Four estimates tested against bounds for the five-state quantum Potts model on a star with three arms

The bonds ⟨ij⟩ are 1–2, 1–3, 1–4. Each site has one of five colours. A bond with equal colours has energy J, and each change of one site's colour has amplitude −h. On which side of the lowest eigenvalue E₀ do the usual estimates from three moments of a state φ fall?
  (a) J = 3; h = 2; φ is built from a configuration of lowest energy
  (b) J = −3; h = 3 on site 1 and 1 elsewhere; φ is spread over all configurations

Bounds are rounded outwards (lower ones down, upper ones up), while estimates and Ritz values are rounded to the nearest. Percentages come from the rounded numbers as printed.

(a) No off-diagonal element is positive, so by Perron–Frobenius some ground state is nonnegative and has every symmetry. Up to the site permutations (2 3 4) and (2 3), and renaming the colours, the amplitudes (with their weights) are ψ₁ on AAAA (5), ψ₂ on AAAB (60), ψ₃ on AABB (60), ψ₄ on AABC (180), ψ₅ on ABBB (20), ψ₆ on ABBC (180), ψ₇ on ABCD (120). The weight w counts the configurations that share an amplitude. H is symmetric for the squared norm Σ wψ², and ⟨H⟩ = Σ wψ(Hψ)/Σ wψ². On the amplitudes, H acts as
  (Hψ)₁ = 9ψ₁ − 24ψ₂ − 8ψ₅
  (Hψ)₂ = −2ψ₁ − 6ψ₃ − 12ψ₄ − 6ψ₆
  (Hψ)₃ = −6ψ₂ + 3ψ₃ − 12ψ₄ − 2ψ₅ − 12ψ₆
  (Hψ)₄ = −4ψ₂ − 4ψ₃ − 9ψ₄ − 4ψ₆ − 8ψ₇
  (Hψ)₅ = −2ψ₁ − 6ψ₃ − 6ψ₅ − 18ψ₆
  (Hψ)₆ = −2ψ₂ − 4ψ₃ − 4ψ₄ − 2ψ₅ − 12ψ₆ − 8ψ₇
  (Hψ)₇ = −12ψ₄ − 12ψ₆ − 8ψ₇

φ = (0, 0, 0, 0, 1, 0, 0) has Hφ = (−8, 0, −2, 0, −6, −2, 0) and H²φ = (−24, 40, 30, 16, 100, 44, 24). Its means of H, H² and H³ are −120/20, 2000/20, −30480/20, so its energy is η = −6, with variance σ² = 64 and third central moment κ = −156. In the span of φ and Hφ, the Ritz values are η + y ± √(y² + σ²) with y = κ/(2σ²), here −231/32 ± √(1521/1024 + 64) ≈ −15.311, 0.874, and φ's squared overlap with the lower state is p = [1 + y/√(y² + σ²)]/2 ≈ 0.425.

For any positive ψ, the lowest level is a weighted average of the entry-by-entry ratios Hψ/ψ, as the overlap of ψ with that nonnegative ground state shows. So the least ratio is a lower bound (Barta), while ⟨H⟩ is an upper bound. ψ = (30, 34, 39, 39, 46, 45, 45) gives Hψ = (−914, −1032, −1187, −1183, −1380, −1372, −1368), with ratios of about −30.47, −30.35, −30.44, −30.33, −30, −30.49, −30.4. The least gives E₀ ≥ −1372/45 ≥ −30.4889, and ⟨H⟩ = (−137100 − 2105280 − 2777580 − 8304660 − 1269600 − 11113200 − 7387200)/(4500 + 69360 + 91260 + 273780 + 42320 + 364500 + 243000) ≤ −30.3977.

Hence −30.4889 ≤ E₀ ≤ −30.3977, a gap of 0.30% of the trial energy's depth below the best unsymmetrized configuration (at 0). Numerically (uncertified) E₀ ≈ −30.3981, so the lower bound has over 99% of the slack.

Set against that enclosure, the estimates from φ (with the Ritz values and p unrounded) are
  Weinstein, η − σ: −14.000, above E₀
  Temple, η − σ²/(β − η) with the upper Ritz value for β: −15.311, above E₀
  Davidson, which multiplies the lower Ritz value's gain on η by 2 − p: −20.668, above E₀
  connected moments, η − σ⁴/κ: 20.256, above E₀
Temple's formula has returned the lower Ritz value, an upper bound: it needs a β that is at most the second level. Weinstein's interval η ± σ always holds some level, but here not the lowest.

(b) Now
  (Hψ)₁ = −9ψ₁ − 12ψ₂ − 12ψ₅
  (Hψ)₂ = −ψ₁ − 9ψ₂ − 5ψ₃ − 6ψ₄ − 9ψ₆
  (Hψ)₃ = −5ψ₂ − 3ψ₃ − 6ψ₄ − ψ₅ − 12ψ₆
  (Hψ)₄ = −2ψ₂ − 2ψ₃ − 13ψ₄ − 2ψ₆ − 8ψ₇
  (Hψ)₅ = −3ψ₁ − 3ψ₃ − 9ψ₅ − 9ψ₆
  (Hψ)₆ = −3ψ₂ − 4ψ₃ − 2ψ₄ − ψ₅ − 10ψ₆ − 4ψ₇
  (Hψ)₇ = −12ψ₄ − 6ψ₆ − 6ψ₇

φ = (1, 1, 1, 1, 1, 1, 1) has Hφ = (−33, −30, −27, −27, −24, −24, −24) and H²φ = (945, 816, 705, 705, 612, 612, 612). Its means of H, H² and H³ are −16125/625, 418725/625, −10893285/625, so η = −129/5, with σ² = 108/25 and κ = 9828/125. The Ritz values are −167/10 ± √(8281/100 + 108/25) ≈ −26.034, −7.366, and p ≈ 0.987.

ψ = (41, 33, 28, 28, 25, 24, 24) gives Hψ = (−1065, −862, −730, −726, −648, −628, −624), with ratios of about −25.98, −26.12, −26.07, −25.93, −25.92, −26.17, −26. The least gives E₀ ≥ −157/6 ≥ −26.1667, and ⟨H⟩ = (−218325 − 1706760 − 1226400 − 3659040 − 324000 − 2712960 − 1797120)/(8405 + 65340 + 47040 + 141120 + 12500 + 103680 + 69120) ≤ −26.0386.

Hence −26.1667 ≤ E₀ ≤ −26.0386, a gap of 0.75% of the trial energy's depth below the best unsymmetrized configuration (at −9). Numerically E₀ ≈ −26.0393, so the lower bound has over 99% of the slack.

Set against that enclosure, the estimates from φ (with the Ritz values and p unrounded) are
  Weinstein: −27.878, below E₀
  Temple: −26.034, above E₀
  Davidson: −26.037, above E₀
  connected moments: −26.037, above E₀